Anticommutation bounds for the Kitaev–Heisenberg model on a 14-site fragment of the honeycomb lattice

With Pauli matrices X, Y, Z on 14 sites, H is the sum of
3XᵢXⱼ − YᵢYⱼ − ZᵢZⱼ on i–j = 1–5, 2–3, 6–9, 7–10, 11–12, 13–14
−XᵢXⱼ + 3YᵢYⱼ − ZᵢZⱼ on i–j = 2–6, 7–8, 9–10
−XᵢXⱼ − YᵢYⱼ + 3ZᵢZⱼ on i–j = 3–7, 4–8, 5–6, 9–12, 10–13
Bound its lowest eigenvalue E₀.

Bounds, including those on the stars' eigenvalues, are rounded outwards (lower ones down, upper ones up). Percentages come from the printed bounds.

The 42 terms alone give E₀ ≥ −14×3 − 28×1 = −70. If strings P anticommute in pairs, (Σ cP)² = Σ c². Split H into such groups, and add up their minima:
  3X₁X₅ + 3Z₅Z₆ ≥ −√18
  −Y₁Y₅ − X₅X₆ ≥ −√2
  3X₂X₃ + 3Y₂Y₆ ≥ −√18
  −Y₂Y₃ − Z₂Z₆ ≥ −√2
  −Z₂Z₃ − Y₃Y₇ ≥ −√2
  3X₆X₉ + 3Y₉Y₁₀ + 3Z₉Z₁₂ ≥ −√27
  −Y₆Y₉ − Z₉Z₁₀ − X₉X₁₂ ≥ −√3
  −Z₆Z₉ − X₂X₆ − Y₅Y₆ ≥ −√3
  3X₇X₁₀ + 3Y₇Y₈ + 3Z₃Z₇ ≥ −√27
  −Y₇Y₁₀ − Z₇Z₈ − X₃X₇ ≥ −√3
  −Z₇Z₁₀ − X₉X₁₀ − Y₁₀Y₁₃ ≥ −√3
  3X₁₁X₁₂ − Y₉Y₁₂ ≥ −√10
  3X₁₃X₁₄ + 3Z₁₀Z₁₃ ≥ −√18
  −Y₁₃Y₁₄ − X₁₀X₁₃ ≥ −√2
  −X₇X₈ + 3Z₄Z₈ ≥ −√10
  the 6 terms left, one by one, ≥ −6
So E₀ ≥ −3×√18 − 4×√2 − 6×1 − 2×√27 − 4×√3 − 2×√10 ≥ −48.030.

Halving some terms between two groups does better:
  3X₁X₅ + 1.5Z₅Z₆ ≥ −√11.25
  −Y₁Y₅ − 0.5X₅X₆ ≥ −√1.25
  −Z₁Z₅ − 0.5X₅X₆ ≥ −√1.25
  1.5X₂X₃ + 1.5Y₂Y₆ ≥ −√4.5
  1.5X₂X₃ − Y₃Y₇ ≥ −√3.25
  −Y₂Y₃ − Z₂Z₆ ≥ −√2
  −Z₂Z₃ − X₃X₇ ≥ −√2
  1.5X₆X₉ + 1.5Y₂Y₆ + 1.5Z₅Z₆ ≥ −√6.75
  1.5X₆X₉ + 1.5Y₉Y₁₀ + 1.5Z₉Z₁₂ ≥ −√6.75
  −Y₆Y₉ − Z₉Z₁₀ − 0.5X₉X₁₂ ≥ −1.5
  −Z₆Z₉ − X₂X₆ − Y₅Y₆ ≥ −√3
  1.5X₇X₁₀ + 1.5Y₇Y₈ + 1.5Z₃Z₇ ≥ −√6.75
  1.5X₇X₁₀ + 1.5Y₉Y₁₀ + 1.5Z₁₀Z₁₃ ≥ −√6.75
  −Y₇Y₁₀ − X₇X₈ + 1.5Z₃Z₇ ≥ −√4.25
  −Z₇Z₁₀ − X₉X₁₀ − Y₁₀Y₁₃ ≥ −√3
  3X₁₁X₁₂ + 1.5Z₉Z₁₂ ≥ −√11.25
  −Y₁₁Y₁₂ − 0.5X₉X₁₂ ≥ −√1.25
  −Z₁₁Z₁₂ − Y₉Y₁₂ ≥ −√2
  3X₁₃X₁₄ + 1.5Z₁₀Z₁₃ ≥ −√11.25
  −Y₁₃Y₁₄ − 0.5X₁₀X₁₃ ≥ −√1.25
  −Z₁₃Z₁₄ − 0.5X₁₀X₁₃ ≥ −√1.25
  1.5Y₇Y₈ + 3Z₄Z₈ ≥ −√11.25
  −0.5Z₇Z₈ − X₄X₈ ≥ −√1.25
  −0.5Z₇Z₈ − Y₄Y₈ ≥ −√1.25
So E₀ ≥ −4×√11.25 − 7×√1.25 − √4.5 − √3.25 − 3×√2 − 4×√6.75 − 1.5 − 2×√3 − √4.25 ≥ −46.828.

Or split H into stars, each with half of each of one site's bonds. Their lowest eigenvalues are at least −2.5 for {1,4,11,14}, −3.373 for {2,3,5,8,12,13} and −4.202 for {6,7,9,10}, so E₀ ≥ −47.046.

From above, take a stabilizer state with Y₁Y₅ = Y₁₁Y₁₂ = Y₁₃Y₁₄ = X₂X₆ = X₉X₁₀ = X₃X₇ = Y₃Y₇ = X₄X₈ = Y₄Y₈ = +1 and X₁X₅ = X₁₁X₁₂ = X₁₃X₁₄ = Y₂Y₆ = Y₉Y₁₀ = −1. Then Z₁Z₅ = −X₁X₅·Y₁Y₅ = +1, Z₁₁Z₁₂ = −X₁₁X₁₂·Y₁₁Y₁₂ = +1, Z₁₃Z₁₄ = −X₁₃X₁₄·Y₁₃Y₁₄ = +1, Z₂Z₆ = −X₂X₆·Y₂Y₆ = +1, Z₉Z₁₀ = −X₉X₁₀·Y₉Y₁₀ = +1, Z₃Z₇ = −X₃X₇·Y₃Y₇ = −1 and Z₄Z₈ = −X₄X₈·Y₄Y₈ = −1. The other 21 terms average 0, as each anticommutes with one of these (X₂X₃ with Y₂Y₆, Y₂Y₃ with X₂X₆, Z₂Z₃ with X₂X₆, X₆X₉ with Y₂Y₆, Y₆Y₉ with X₂X₆, Z₆Z₉ with X₂X₆, X₇X₁₀ with Y₉Y₁₀, Y₇Y₁₀ with X₉X₁₀, …). So E₀ ≤ −7×3 − 14×1 = −35.

A Lanczos vector on 16,384 states certifies E₀ ≤ −41.08601. Relative to that upper bound, the groups are 14% off, the stars 15% and the stabilizer state 15%. A moment bound minimizes ⟨H⟩ requiring only ⟨O†O⟩ ≥ 0, for O in the span of 1 and:
  the 42 single Paulis (273 moments after symmetry): E₀ ≥ −67.917, 65% off
  the 42 terms, knowing only which anticommute (Lovász): E₀ ≥ −46.601, 13% off
  the terms, with their true products (753 moments, 0.2 s): E₀ ≥ −45.247, 10% off
  + all strings on a site or bond (1806 moments, 1 s): E₀ ≥ −42.721, 4.0% off

Uncertified means of each type of term:
term | Lovász | last relaxation | a ground state
XX on 1–5, 2–3, 6–9, … | −0.756 | −0.740 | −0.792
YY on 1–5, 2–3, 6–9, … | 0.756 | 0.692 | 0.807
ZZ on 1–5, 2–3, 6–9, … | 0.756 | 0.736 | 0.803
XX on 2–6, 7–8, 9–10 | 0.587 | 0.431 | 0.216
YY on 2–6, 7–8, 9–10 | −0.587 | −0.534 | −0.435
ZZ on 2–6, 7–8, 9–10 | 0.587 | 0.431 | 0.202
XX on 3–7, 4–8, 5–6, … | 0.605 | 0.518 | 0.458
YY on 3–7, 4–8, 5–6, … | 0.605 | 0.455 | 0.444
ZZ on 3–7, 4–8, 5–6, … | −0.605 | −0.571 | −0.499